A band-filling lower bound for the attractive Hubbard model on the checkerboard lattice at n = 1

Spin-½ electrons move on an infinite two-dimensional lattice with sites A and B in each cell. Each cell's bonds, with the far end's cell offset in brackets, are of two types:
  α (sides): A–B, A–B(1,0), B–A(0,1), A–B(1,−1), with t = 1
  β (diagonals): A–A(1,0), B–B(0,1), with t = 0.5
Each site has six bonds.

  H = −Σ_bonds t T_ij + Σ_sites U d_i,

with T_ij = Σ_σ (c†_iσ c_jσ + h.c.), n_i = n_i↑ + n_i↓ and d_i = n_i↑ n_i↓. Here U = −2. There is n = 1 electron per site, and e is the ground-state energy per site. How well does Pauli's principle for the Hubbard operators bound e?

Bounds are rounded outwards (lower ones down, upper ones up). Gaps and percentages come from the printed numbers.

All sites are equivalent, so a ground state averaged over lattice symmetries and spin rotations has ⟨n_iσ⟩ = 1/2. Split c_σ into ξ_σ = c_σ(1 − n_−σ) and η_σ = c_σ n_−σ. Their mean anticommutators are 1/2 and 1/2, with no cross term. On a site Σ_σ η†η = 2d and ξ†η = 0, so for any μ and λ, H − μN is a quadratic form in (ξ, η). Each level ε of the hopping matrix gives it the block [[ε − μ, ε − λ], [ε − λ, ε − μ − 1]]. Since 0 ≤ A†A ≤ {A, A†} for any sum A of these operators, the matching block of occupations lies between 0 and diag(1/2, 1/2). Its least energy f is the sum of the negative eigenvalues of that diagonal matrix times the form's block. They solve E² − τE + D = 0, with τ the product's trace and D its determinant. With both spins,
  e ≥ μ + 2 avg f(ε),
where avg is the mean over the levels.

At wave vector k the levels solve ε² + (cos k₁ + cos k₂)ε − 4 − 4 cos k₁ − 4 cos k₂ − 1.5 cos(k₁ + k₂) − 1.5 cos(k₁ − k₂) = 0. Let w sum the products of t over the walks of j steps from A to each site. By j:
    1: 1 on B(0,−1), B, B(1,−1), B(1,0); 0.5 on A(−1,0), A(1,0). Σw² = 4.5.
    2: 4.5 on A; 2 on 4 sites; 1 on 8 sites; 0.5 on 8 sites; 0.25 on A(−2,0), A(2,0). Σw² = 46.375.
    3: 10.25 on 4 sites; 6 on A; 5.375 on A(−1,0), A(1,0); 4 on A(0,−1), A(0,1); 3.5 on 8 sites; 3 on 4 sites; 2 on A(−2,0), A(2,0); 1.25 on 4 sites; 1 on 6 sites; 0.5 on 4 sites; 0.25 on 8 sites; 0.125 on A(−3,0), A(3,0). Σw² = 701.8125.
    4: 46.375 on A; 31.5 on A(−1,0), A(1,0); 30.5 on A(0,−1), A(0,1); 25.25 on 4 sites; 21 on 4 sites; 13.75 on 8 sites; 10.25 on A(−2,0), A(2,0); 8 on A(0,−2), A(0,2); 6.5 on 4 sites; 6.25 on 4 sites; 5.5 on 4 sites; 3.25 on 8 sites; 1.5 on 6 sites; 1.125 on 8 sites; 0.75 on 4 sites; 0.5 on A(0,−3), A(0,3); 0.25 on 4 sites; 0.125 on 8 sites; 0.0625 on A(−4,0), A(4,0). Σw² ≈ 12718.
The moment M_j = avg ε^j is (−1)^j w at the start, and M_2j = Σw². These and longer walks give M_1 = 0, M_2 = 4.5, M_3 = −6, M_4 = 46.375, M_5 = −132.5, M_6 = 701.8125, M_7 = −2665.25 and M_8 ≈ 12718. Numbers marked ≈ are rounded from exact fractions, which the later steps use.

A site's |t| add up to 5, so x = ε/5 lies in [−1, 1], and any polynomial p(x) ≤ f there gives a bound. It suffices that p ≤ 0, p ≤ τ and p² − τp + D ≥ 0, which exact root isolation confirms. The mean of x^j is M_j/5^j.
  μ = −0.5, λ = 0: τ = ε, D = −0.0625, p = −2.868x² + 2.5x − 0.574, and −0.5 + 2(−0.574 − 2.868 × 0.18) gives e ≥ −2.6805.
  μ = 0.3, λ = 0.8: τ = ε − 0.8, D = −0.0625, p = −1.264x⁴ − 3.194x³ − 2.81x² + 3.975x − 0.958, and 0.3 + 2(−0.958 − 2.81 × 0.18 − 3.194 × (−0.048) − 1.264 × 0.0742) gives e ≥ −2.5086.
  μ = −0.2, λ = 0.4: τ = ε − 0.3, D = 0.05ε − 0.08, p = −2.271x⁶ + 1.418x⁵ + 4.726x⁴ − 1.891x³ − 4.7x² + 3.288x − 0.571, and −0.2 + 2(−0.571 − 4.7 × 0.18 − 1.891 × (−0.048) + 4.726 × 0.0742 + 1.418 × (−0.0424) − 2.271 × 0.044916) gives e ≥ −2.4754.
For the last, with each entry rounded from its exact value:
ε | τ | D | roots | f | p
−5 | −5.300 | −0.330 | −5.362, 0.062 | −5.362 | −5.631
−3.75 | −4.050 | −0.268 | −4.115, 0.065 | −4.115 | −4.128
−2.5 | −2.800 | −0.205 | −2.871, 0.071 | −2.871 | −2.938
−1.25 | −1.550 | −0.143 | −1.637, 0.087 | −1.637 | −1.641
0 | −0.300 | −0.080 | −0.470, 0.170 | −0.470 | −0.571
1.25 | 0.950 | −0.018 | −0.018, 0.968 | −0.018 | −0.053
2.5 | 2.200 | 0.045 | 0.021, 2.179 | 0 | −0.034
3.75 | 3.450 | 0.108 | 0.031, 3.419 | 0 | −0.119
5 | 4.700 | 0.170 | 0.036, 4.664 | 0 | −0.001

Upper bounds come from trial states. Uncorrelated sites, filled at random so as to minimize just the on-site terms, have energy −1. A BCS state (on-site pair amplitudes up to 0.14) gives e ≤ −2.2646. Separate strips holding 7/9 of the bonds, in matrix-product states of bond dimension 50, give e ≤ −2.0617. A gap is the distance from a lower bound to −2.2646, relative to the energy −1 + 2.2646 = 1.2646 gained over the uncorrelated sites.

Higher degrees use longer walks:
highest degree allowed | μ | λ | lower bound | gap | seconds
2 | −0.5 | 0 | −2.6805 | 33% | 0.3
4 | 0.3 | 0.8 | −2.5086 | 19% | 0.3
6 | −0.2 | 0.4 | −2.4754 | 17% | 0.2
8 | 0.03 | 0.54 | −2.4022 | 11% | 0.3
12 | 0.05 | 0.55 | −2.3911 | 10% | 0.5
16 | 0.09 | 0.62 | −2.3833 | 9.4% | 0.7
24 | 0.12 | 0.61 | −2.3815 | 9.2% | 4

Bounding the two parts of H separately gives −1.7681 for the free band (at degree 24) and −1 for the on-site term, or −2.7681 together, a gap of 40%. The table's last row closes 77% of that. With λ = μ, so that no multiple of ξ†η = 0 is added to H − μ Σ c†c, degree 24 gives −2.5783 in place of −2.3815.

Anderson's bound instead spreads one cell of H − μN over equivalent terms of an operator h on the sites A01 A02 B10 A11 B11 A12, numbered from 1, and takes its lowest level over all particle numbers. Sites are named by position, so B10 is site B of cell (1,0). The best weights, at μ = −0.12, round to
  h = −1.02(T_13 + T_34)/2 − 2.01(T_15 + T_45)/2 − 0.97(T_25 + T_56)/2 − 0.47 T_14 + 0.03 T_26 − 0.56 T_35 − 0.65 d_3 − 3.35 d_5 − 0.94(n_1 + n_4)/2 + 0.07(n_2 + n_6)/2 − 0.11 n_3 + 1.22 n_5.
With 0, 1, 2, … electrons the lowest levels are about 0.00, −2.10, −4.46, −4.64, −4.914, −4.914, −4.914, −4.909, −4.906, −4.901, −4.896, −4.00, −3.52. The proved minimum gives e ≥ [−4.9139 − 0.12 × 2]/2 ≥ −2.5770. A separate certificate, not shown, has less rounded coefficients, and its own minimum over all particle numbers gives −2.5744.
Below, U varies, and new upper bounds are from mean-field states.
U | separate parts | degree 24 | cluster | upper bound
−0.5 | −2.0181 | −1.9015 | −2.1297 | −1.8802
−1 | −2.2681 | −2.0498 | −2.2688 | −2.0056
−2 | −2.7681 | −2.3815 | −2.5744 | −2.2646
−4 | −3.7681 | −3.1260 | −3.2718 | −2.8870
−8 | −5.7681 | −4.8066 | −4.8658 | −4.5200
The cluster never beats the degree-24 bound here.

Result: −2.3815 ≤ e ≤ −2.2646, a gap of 9.2%. The lower bound comes from band filling at degree 24, by a separate certificate that is not shown.